BeHe₄¹¹⁺ as a square pyramid: a two-sided bound from Temple's inequality, with the next level bounded by Sturmians

An electron moves around these fixed nuclei, with positions (x, y, z) in bohr:
  1: charge 4 at (0, 0, 0.093)
  2: charge 2 at (0.283, 0, −0.187)
  3: charge 2 at (0, 0.283, −0.187)
  4: charge 2 at (−0.283, 0, −0.187)
  5: charge 2 at (0, −0.283, −0.187)
E is the ground-state energy. In atomic units, without the constant repulsion between the nuclei, H = −∇²/2 + V, where V is the sum over the nuclei of −(charge)/(distance from the nucleus). Write Δ for ∇².
A variational calculation with many Gaussians gives E ≈ −28.716 (computed). It guides the search, but the proof does not rely on it. The task is to bound E from both sides, without a basis set. Proved bounds are rounded outwards at each step, and the window comes from the printed bounds.

Let E₁ be the next level among states that are even in x and y, as the lowest one is. On these states (H − E)(H − E₁) ≥ 0, as no level lies between. For a trial state with mean ⟨H⟩ < E₁ and variance σ² = ⟨H²⟩ − ⟨H⟩², that gives
  ⟨H⟩ − σ²/(E₁ − ⟨H⟩) ≤ E ≤ ⟨H⟩ (Temple's inequality).
E₁ may be replaced by a proved lower bound that is still above ⟨H⟩, but not by a variational estimate, which is too high. So first bound E₁ from below.

Let T = (k² − ∇²)/2. By the Birman–Schwinger principle, H has as many levels below −k²/2 as −kT⁻¹V has eigenvalues above k. For one nucleus of charge Z, that operator's eigenvalues are Z/n, and its eigenfunctions are the Sturmians of shell n, which are hydrogen-like orbitals that all have the exponent k. Keep the shells n ≤ N on each nucleus, and raise its other eigenvalues to Z/(N + 1). In the inner product ⟨f|T|g⟩, that gives
  −kT⁻¹V ≤ C + F,
where the number C is the sum of Z/(N + 1) over the nuclei, and F is the sum of Z(1/n − 1/(N + 1)) times the projection on each shell that is kept. F has finite rank, so its eigenvalues are those of a small matrix of the Sturmians' overlaps. These are polynomials times exponentials, such as (1 + kR) exp(−kR) for two 1s Sturmians a distance R apart. If C plus F's second largest eigenvalue on these states is at most k, then E₁ ≥ −k²/2. Each step tries one more shell on each group of nuclei, up to N = 3, and keeps the best if it gains enough. Here are the smallest such k, rounded up, as shells are added, where N is listed for the groups of nuclei {1} and {2, 3, 4, 5}:
  N | size of the matrix | C | k | F's two largest eigenvalues | −k²/2, rounded down
  1, 1 | 3 | 6.000 | 7.09 | 2.453, 1.087 | −25.2
  2, 1 | 5 | 5.333 | 6.92 | 3.122, 1.585 | −24.0
  1, 2 | 9 | 4.667 | 6.09 | 3.728, 1.416 | −18.6 (kept)
  2, 2 | 11 | 4.000 | 5.92 | 4.451, 1.920 | −17.6 (kept)
  1, 3 | 21 | 4.000 | 5.92 | 4.437, 1.916 | −17.6
  3, 2 | 15 | 3.667 | 5.91 | 4.784, 2.242 | −17.5
  2, 3 | 23 | 3.333 | 5.73 | 5.178, 2.388 | −16.5 (kept)
One more step, not shown, raises the bound by less than 5% of its distance from the computed E, so it is not kept. At k = 5.73, the condition was verified in interval arithmetic, which proves E₁ ≥ −16.5.

Terms that are alike share a coefficient, and are written as sums:
  Σ is over all the nuclei
  Σ_A is over nucleus 1
  Σ_B is over nuclei 2, 3, 4 and 5
  Σ_K is over the pairs (1, 2), (1, 3), (1, 4) and (1, 5), 0.40 apart
  Σ_L is over the pairs (2, 3), (2, 5), (3, 4) and (4, 5), 0.40 apart
  Σ_M is over the pairs (2, 4) and (3, 5), 0.57 apart
  Σ_T is over the triples (1, 2, 3), (1, 2, 5), (1, 3, 4) and (1, 4, 5)
  Σ_U is over the triples (1, 2, 4) and (1, 3, 5)
Inside a sum, a, b and d are the electron's distances from the first, second and third nucleus. So |∇a| = 1 and Δa = 2/a, and c = ∇a·∇b is the cosine of the angle between the directions to the two nuclei. Also r² = x² + y² + z².

Now take ψ = P, with P a combination of Slater-like functions, so that Hψ = VP − ΔP/2. The variance is the mean square of Hψ/ψ − ⟨H⟩, the deviation of the local energy. The tables of regions show where that is large, but do not steer the search. Each round scans a fixed list of functions, with exponents and constants sized from the variational calculation, skipping any that are nearly combinations of those in use. Of the candidates that do not raise ⟨H⟩ too far, it keeps the one that gives the least σ². The others shown are sampled afterwards, favouring a low σ² or ⟨H⟩ but leaving out near-ties with the one kept. These rounds are only computed, and the last state is then treated rigorously.

Using the computed E, draw an exponent at random near 0.9√(−2E), and round it. Start with equal orbitals on all the nuclei, P = Σ(exp(−7.3a)).
Then ⟨H⟩ ≈ −25.6 and σ² ≈ 520. Temple's correction is about 520/9.1 ≈ 57.

Round 1. The variance comes from these regions:
  region | probability | share of σ² | mean deviation there
  within 0.1 of nucleus 1 | 3% | 3% | 7
  within 0.1 of nucleus 2, 3, 4 or 5 | 11% | 83% | 41
  in between | 85% | 14% | −5
  over 0.5 from every nucleus | 1% | under 0.5% | −5
Some of the candidates have these Laplacians:
  f = exp(−7.3√(0.1 + r²)), Δf = (53.29r²/(0.1 + r²) + 7.3r²/((0.1 + r²)√(0.1 + r²)) − 21.9/√(0.1 + r²)) exp(−7.3√(0.1 + r²)).
  f = Σ_L(ab exp(−3.65a − 3.65b)), Δf = Σ_L((2a/b + 2b/a − 7.3a(2 + c) − 7.3b(2 + c) + 2c + 26.645ab(1 + c)) exp(−3.65a − 3.65b)).
  f = Σ_A(a² exp(−20a)), Δf = Σ_A((6 − 120a + 400a²) exp(−20a)).
  f = Σ_A(a exp(−7.3a)), Δf = Σ_A((2/a − 29.2 + 53.29a) exp(−7.3a)).
With the coefficients that minimize σ² for each of the 90 candidates, the results include:
  function | its coefficient | ⟨H⟩ | σ²
  exp(−7.3√(0.1 + r²)) | 29 | −28.52 | 42.7
  Σ_T((a + b + d) exp(−2.5a − 2.5b − 2.5d)) | 8.5 | −27.85 | 29.0
  Σ_L(ab exp(−3.65a − 3.65b)) | 18 | −25.99 | 43.7
  Σ_U(exp(−2.5a − 2.5b − 2.5d)) | 26 | −28.24 | 23.5
  Σ_U((a + b + d) exp(−2.5a − 2.5b − 2.5d)) | 17 | −28.01 | 26.9
  Σ_A(a² exp(−20a)) | 120 | −26.24 | 461
  Σ_A(a exp(−7.3a)) | 11 | −27.41 | 227
Keep Σ_U(exp(−2.5a − 2.5b − 2.5d)). Rounded, P = Σ(exp(−7.3a)) + 30 Σ_U(exp(−2.5a − 2.5b − 2.5d)).
Then ⟨H⟩ ≈ −28.2 and σ² ≈ 24. Temple's correction is about 24/12 ≈ 2.0.

Round 2. The variance comes from these regions:
  region | probability | share of σ² | mean deviation there
  within 0.1 of nucleus 1 | 4% | 37% | −10
  within 0.1 of nucleus 2, 3, 4 or 5 | 5% | 12% | 4
  in between | 90% | 51% | 0.2
  over 0.5 from every nucleus | 1% | under 0.5% | −3.4
Some of the candidates have these Laplacians:
  f = z² exp(−10√(0.2 + r²)), Δf = (2 + 100r²z²/(0.2 + r²) + 10r²z²/((0.2 + r²)√(0.2 + r²)) − 70z²/√(0.2 + r²)) exp(−10√(0.2 + r²)).
  f = Σ_L(b exp(−7.3a) + a exp(−7.3b)), Δf = Σ_L((2/b − 14.6b/a + 53.29b − 14.6c) exp(−7.3a) + (2/a − 14.6a/b + 53.29a − 14.6c) exp(−7.3b)).
  f = Σ_K(exp(−7.3a − 3.65b)), Δf = Σ_K((−14.6/a − 7.3/b + 13.3225(5 + 4c)) exp(−7.3a − 3.65b)).
  f = Σ_A(a² exp(−10a)), Δf = Σ_A((6 − 60a + 100a²) exp(−10a)).
  f = Σ_B(exp(−10a)), Δf = Σ_B((100 − 20/a) exp(−10a)).
With the coefficients that minimize σ² for each of the 89 candidates, the results include:
  function | its coefficient | ⟨H⟩ | σ²
  z² exp(−10√(0.2 + r²)) | 710 | −28.27 | 22.3
  Σ_L(b exp(−7.3a) + a exp(−7.3b)) | −0.72 | −28.18 | 21.1
  Σ_K(exp(−7.3a − 3.65b)) | 3.1 | −28.27 | 17.1
  Σ_M(exp(−7.3b)/(1 + a) + exp(−7.3a)/(1 + b)) | −1.3 | −28.56 | 6.86
  Σ_A(a² exp(−10a)) | −23 | −28.19 | 23.3
  Σ_B(exp(−10a)) | −0.65 | −28.51 | 5.52
Keep Σ_B(exp(−10a)). Rounded, P = Σ(exp(−7.3a)) + 5 Σ_U(exp(−2.5a − 2.5b − 2.5d)) − 0.65 Σ_B(exp(−10a)).
Then ⟨H⟩ ≈ −28.51 and σ² ≈ 5.5. Temple's correction is about 5.5/12 ≈ 0.46.

Round 3. The variance comes from these regions:
  region | probability | share of σ² | mean deviation there
  within 0.1 of nucleus 1 | 4% | 5% | −1.3
  within 0.1 of nucleus 2, 3, 4 or 5 | 6% | 15% | 3.0
  in between | 89% | 79% | −0.1
  over 0.5 from every nucleus | 1% | 1% | −2.1
Some of the candidates have these Laplacians:
  f = z exp(−7.3√(0.2 + r²))/(0.2 + r²), Δf = (−36.5z/((0.2 + r²)√(0.2 + r²)) − 10z/(0.2 + r²)² + 53.29r²z/(0.2 + r²)² + 36.5r²z/((0.2 + r²)²√(0.2 + r²)) + 8r²z/(0.2 + r²)³) exp(−7.3√(0.2 + r²)).
  f = z² exp(−7.3√(0.2 + r²))/(0.2 + r²), Δf = (2/(0.2 + r²) − 51.1z²/((0.2 + r²)√(0.2 + r²)) − 14z²/(0.2 + r²)² + 53.29r²z²/(0.2 + r²)² + 36.5r²z²/((0.2 + r²)²√(0.2 + r²)) + 8r²z²/(0.2 + r²)³) exp(−7.3√(0.2 + r²)).
  f = z exp(−10√(0.1 + r²)), Δf = (100r²z/(0.1 + r²) + 10r²z/((0.1 + r²)√(0.1 + r²)) − 50z/√(0.1 + r²)) exp(−10√(0.1 + r²)).
  f = Σ_L(exp(−3.65a − 3.65b)), Δf = Σ_L((−7.3/a − 7.3/b + 26.645(1 + c)) exp(−3.65a − 3.65b)).
With the coefficients that minimize σ² for each of the 88 candidates, the results include:
  function | its coefficient | ⟨H⟩ | σ²
  z exp(−7.3√(0.2 + r²))/(0.2 + r²) | 8.6 | −28.696 | 1.83
  z² exp(−7.3√(0.2 + r²))/(0.2 + r²) | 4.2 | −28.514 | 5.39
  Σ_L(exp(−7.3b)/(1 + a) + exp(−7.3a)/(1 + b)) | −0.20 | −28.562 | 4.96
  Σ_A(a² exp(−20a)) | 24 | −28.533 | 4.99
  z exp(−10√(0.1 + r²)) | 44 | −28.694 | 1.71
  Σ_L(exp(−3.65a − 3.65b)) | −0.21 | −28.546 | 5.30
Keep z exp(−10√(0.1 + r²)). Rounded, P = Σ(exp(−7.3a)) + 5.4 Σ_U(exp(−2.5a − 2.5b − 2.5d)) − 0.67 Σ_B(exp(−10a)) + 40z exp(−10√(0.1 + r²)).
Then ⟨H⟩ ≈ −28.69 and σ² ≈ 1.7. Temple's correction is about 1.7/12 ≈ 0.14.

Round 4. The variance comes from these regions:
  region | probability | share of σ² | mean deviation there
  within 0.1 of nucleus 1 | 5% | 9% | −1.0
  within 0.1 of nucleus 2, 3, 4 or 5 | 5% | 39% | 2.5
  in between | 89% | 50% | −0.1
  over 0.5 from every nucleus | 1% | 2% | −1.7
Some of the candidates have these Laplacians:
  f = Σ_B(exp(−7.3a)/(0.3 + a)), Δf = Σ_B((−14.6/(a(0.3 + a)) + 53.29/(0.3 + a) − 2/(a(0.3 + a)²) + 14.6/(0.3 + a)² + 2/(0.3 + a)³) exp(−7.3a)).
  f = Σ_B(exp(−20a)), Δf = Σ_B((400 − 40/a) exp(−20a)).
  f = Σ_B(a² exp(−20a)), Δf = Σ_B((6 − 120a + 400a²) exp(−20a)).
With the coefficients that minimize σ² for each of the 87 candidates, the results include:
  function | its coefficient | ⟨H⟩ | σ²
  Σ_L(ab exp(−3.65a − 3.65b)) | 0.92 | −28.690 | 1.52
  Σ_B(exp(−7.3a)/(0.3 + a)) | 0.34 | −28.699 | 0.764
  Σ_T(abd exp(−2.5a − 2.5b − 2.5d)) | 1.3 | −28.694 | 1.57
  Σ_B(exp(−20a)) | 0.10 | −28.704 | 0.679
  Σ_T((a + b + d) exp(−2.5a − 2.5b − 2.5d)) | 0.15 | −28.693 | 1.64
  Σ_B(a² exp(−20a)) | −12 | −28.701 | 1.31
Keep Σ_B(exp(−20a)). Rounded, P = Σ(exp(−7.3a)) + 5 Σ_U(exp(−2.5a − 2.5b − 2.5d)) − 0.83 Σ_B(exp(−10a)) + 40z exp(−10√(0.1 + r²)) + 0.103 Σ_B(exp(−20a)).
Then ⟨H⟩ ≈ −28.704 and σ² ≈ 0.69. Temple's correction is about 0.69/12 ≈ 0.058.

Round 5. The variance comes from these regions:
  region | probability | share of σ² | mean deviation there
  within 0.1 of nucleus 1 | 5% | 8% | within ±0.05
  within 0.1 of nucleus 2, 3, 4 or 5 | 4% | 8% | −0.2
  in between | 89% | 78% | within ±0.05
  over 0.5 from every nucleus | 2% | 6% | −1.4
Some of the candidates have these Laplacians:
  f = Σ_K(ab exp(−3.65a − 3.65b)), Δf = Σ_K((2a/b + 2b/a − 7.3a(2 + c) − 7.3b(2 + c) + 2c + 26.645ab(1 + c)) exp(−3.65a − 3.65b)).
  f = Σ_A(a² exp(−7.3a)), Δf = Σ_A((6 − 43.8a + 53.29a²) exp(−7.3a)).
  f = Σ_M((a − b) exp(−7.3a) + (b − a) exp(−7.3b)), Δf = Σ_M((2/a − 14.6(a − b)/a − 2/b + 14.6(c − 1) + 53.29(a − b)) exp(−7.3a) + (−2/a + 2/b − 14.6(b − a)/b + 14.6(c − 1) + 53.29(b − a)) exp(−7.3b)).
  f = exp(−7.3√(0.2 + r²)), Δf = (53.29r²/(0.2 + r²) + 7.3r²/((0.2 + r²)√(0.2 + r²)) − 21.9/√(0.2 + r²)) exp(−7.3√(0.2 + r²)).
With the coefficients that minimize σ² for each of the 86 candidates, the results include:
  function | its coefficient | ⟨H⟩ | σ²
  Σ_K(ab exp(−3.65a − 3.65b)) | 0.48 | −28.706 | 0.592
  Σ_A(a² exp(−7.3a)) | 1.6 | −28.708 | 0.569
  Σ_L(exp(−3.65a − 3.65b)) | 0.090 | −28.704 | 0.644
  Σ_M((a − b) exp(−7.3a) + (b − a) exp(−7.3b)) | 0.061 | −28.704 | 0.671
  exp(−7.3√(0.2 + r²)) | 3.0 | −28.707 | 0.539
Keep exp(−7.3√(0.2 + r²)). Rounded, P = Σ(exp(−7.3a)) + 4.2 Σ_U(exp(−2.5a − 2.5b − 2.5d)) − 0.81 Σ_B(exp(−10a)) + 30z exp(−10√(0.1 + r²)) + 0.1 Σ_B(exp(−20a)) + 3 exp(−7.3√(0.2 + r²)).
Then ⟨H⟩ ≈ −28.706 and σ² ≈ 0.55. Temple's correction is about 0.55/12 ≈ 0.046.

Round 6. The variance comes from these regions:
  region | probability | share of σ² | mean deviation there
  within 0.1 of nucleus 1 | 5% | 11% | −0.8
  within 0.1 of nucleus 2, 3, 4 or 5 | 4% | 7% | −0.2
  in between | 89% | 79% | 0.1
  over 0.5 from every nucleus | 2% | 3% | −0.9
Some of the candidates have these Laplacians:
  f = exp(−10√(0.1 + r²)), Δf = (100r²/(0.1 + r²) + 10r²/((0.1 + r²)√(0.1 + r²)) − 30/√(0.1 + r²)) exp(−10√(0.1 + r²)).
  f = Σ_K(exp(−5.84a − 1.46b)), Δf = Σ_K((−11.68/a − 2.92/b + 2.1316(17 + 8c)) exp(−5.84a − 1.46b)).
  f = Σ_B(a exp(−10a)), Δf = Σ_B((2/a − 40 + 100a) exp(−10a)).
  f = Σ_K((a² − b²) exp(−20a)), Δf = Σ_K((−120a + 40b²/a + 400a² − 400b² + 80bc) exp(−20a)).
With the coefficients that minimize σ² for each of the 82 candidates, the results include:
  function | its coefficient | ⟨H⟩ | σ²
  exp(−10√(0.1 + r²)) | −1.8 | −28.707 | 0.519
  Σ_K(exp(−5.84a − 1.46b)) | 0.22 | −28.711 | 0.386
  Σ_B(a exp(−10a)) | −1.1 | −28.711 | 0.373
  Σ_K((a² − b²) exp(−20a)) | −0.032 | −28.708 | 0.523
Keep Σ_B(a exp(−10a)). Rounded, P = Σ(exp(−7.3a)) + 3.5 Σ_U(exp(−2.5a − 2.5b − 2.5d)) − 0.76 Σ_B(exp(−10a)) + 20z exp(−10√(0.1 + r²)) + 0.014 Σ_B(exp(−20a)) + 6 exp(−7.3√(0.2 + r²)) − 1.1 Σ_B(a exp(−10a)).
Then ⟨H⟩ ≈ −28.711 and σ² ≈ 0.38. Temple's correction is about 0.38/12 ≈ 0.032.
One more round still finds a gain, but only six rounds were planned, so stop here.

For the last state kept, integration with interval arithmetic on boxes, with separate bounds at the nuclei and far away, gives −28.7135 ≤ ⟨H⟩ ≤ −28.7082 and σ² ≤ 0.387. Temple's correction is at most 0.387/12.2 ≤ 0.0318, which proves −28.7453 ≤ E ≤ −28.7082, a window of 0.037.